Sturm sequences for a biaxial spin 6 in a field

A spin 6 has H = D(Sᶻ)² + bSᶻ + g[(S⁺)² + (S⁻)²]/2, in the sector of even Sᶻ. Enclose the two lowest levels E₀ and E₁ for
  (a) D = 3, b = −3, g = 2
  (b) D = −2, b = −6, g = 3
  (c) D = 1, b = 1, g = 2
  (d) D = 1, b = 8, g = 3

Bounds are rounded outwards (lower ones down, upper ones up), and square roots are rounded up. Percentages come from the rounded numbers as printed, and are rounded up.

(a) In the states with Sᶻ = 2k − 6, for k = 0 to 6, H is tridiagonal, and the squared element from k to k + 1 is cₖ = g²(k + 1)(2k + 1)(6 − k)(11 − 2k). The diagonal is d = (126, 60, 18, 0, 6, 36, 90), and c = (264, 1080, 1680, 1680, 1080, 264). With √c ≤ (16.3, 32.9, 41, 41, 32.9, 16.3), Gershgorin gives E₀ ≥ −82. Gaussian elimination writes H − E as a sum of squares, weighted by the pivots q₀ = d₀ − E and qₖ₊₁ = dₖ₊₁ − E − cₖ/qₖ. By Sylvester's law of inertia, as many are negative as there are levels below E. They are exact fractions, shown rounded:
E | pivots (rounded) | levels below E
−58 | 184.00, 116.57, 66.73, 32.83, 12.82, 9.76, 120.95 | 0
−57 | 183.00, 115.56, 65.65, 31.41, 9.52, −20.49, 159.88 | 1
−9 | 135.00, 67.04, 10.89, −145.25, 26.57, 4.35, 38.26 | 1
−8 | 134.00, 66.03, 9.64, −166.21, 24.11, −0.80, 428.62 | 2
So −58 < E₀ < −57 and −9 < E₁ < −8. E₁ − E₀ is 49 to within 2.1%.

(b) The diagonal is d = (−36, −8, 4, 0, −20, −56, −108), and c = (594, 2430, 3780, 3780, 2430, 594). With √c ≤ (24.4, 49.3, 61.5, 61.5, 49.3, 24.4), Gershgorin gives E₀ ≥ −132.4.
E | pivots (rounded) | levels below E
−126.2 | 90.20, 111.61, 108.43, 91.34, 64.82, 32.71, 0.04 | 0
−126.1 | 90.10, 111.51, 108.31, 91.20, 64.65, 32.51, −0.17 | 1
−103.1 | 67.10, 86.25, 78.93, 55.21, 14.63, −119.00, 0.09 | 1
−103 | 67.00, 86.13, 78.79, 55.02, 14.30, −122.91, −0.17 | 2
So −126.2 < E₀ < −126.1 and −103.1 < E₁ < −103. E₁ − E₀ is 23.1 to within 0.5%.

(c) The diagonal is d = (30, 12, 2, 0, 6, 20, 42), and c = (264, 1080, 1680, 1680, 1080, 264). With √c ≤ (16.3, 32.9, 41, 41, 32.9, 16.3), Gershgorin gives E₀ ≥ −82.
E | pivots (rounded) | levels below E
−64 | 94.00, 73.19, 51.24, 31.22, 16.18, 17.26, 90.70 | 0
−63 | 93.00, 72.16, 50.03, 29.42, 11.90, −7.75, 139.07 | 1
−26 | 56.00, 33.29, −4.45, 403.84, 27.84, 7.21, 31.37 | 1
−25 | 55.00, 32.20, −6.54, 281.87, 25.04, 1.87, −74.29 | 2
So −64 < E₀ < −63 and −26 < E₁ < −25. E₁ − E₀ is 38 to within 2.7%.

(d) The diagonal is d = (−12, −16, −12, 0, 20, 48, 84), and c = (594, 2430, 3780, 3780, 2430, 594). With √c ≤ (24.4, 49.3, 61.5, 61.5, 49.3, 24.4), Gershgorin gives E₀ ≥ −123.
E | pivots (rounded) | levels below E
−102 | 90.00, 79.40, 59.40, 38.36, 23.46, 46.40, 173.20 | 0
−101 | 89.00, 78.33, 57.98, 35.80, 15.41, −8.64, 253.71 | 1
−50 | 38.00, 18.37, −94.29, 90.09, 28.04, 11.34, 81.63 | 1
−49 | 37.00, 16.95, −106.40, 84.53, 24.28, −3.08, 325.89 | 2
So −102 < E₀ < −101 and −50 < E₁ < −49. E₁ − E₀ is 52 to within 2.0%.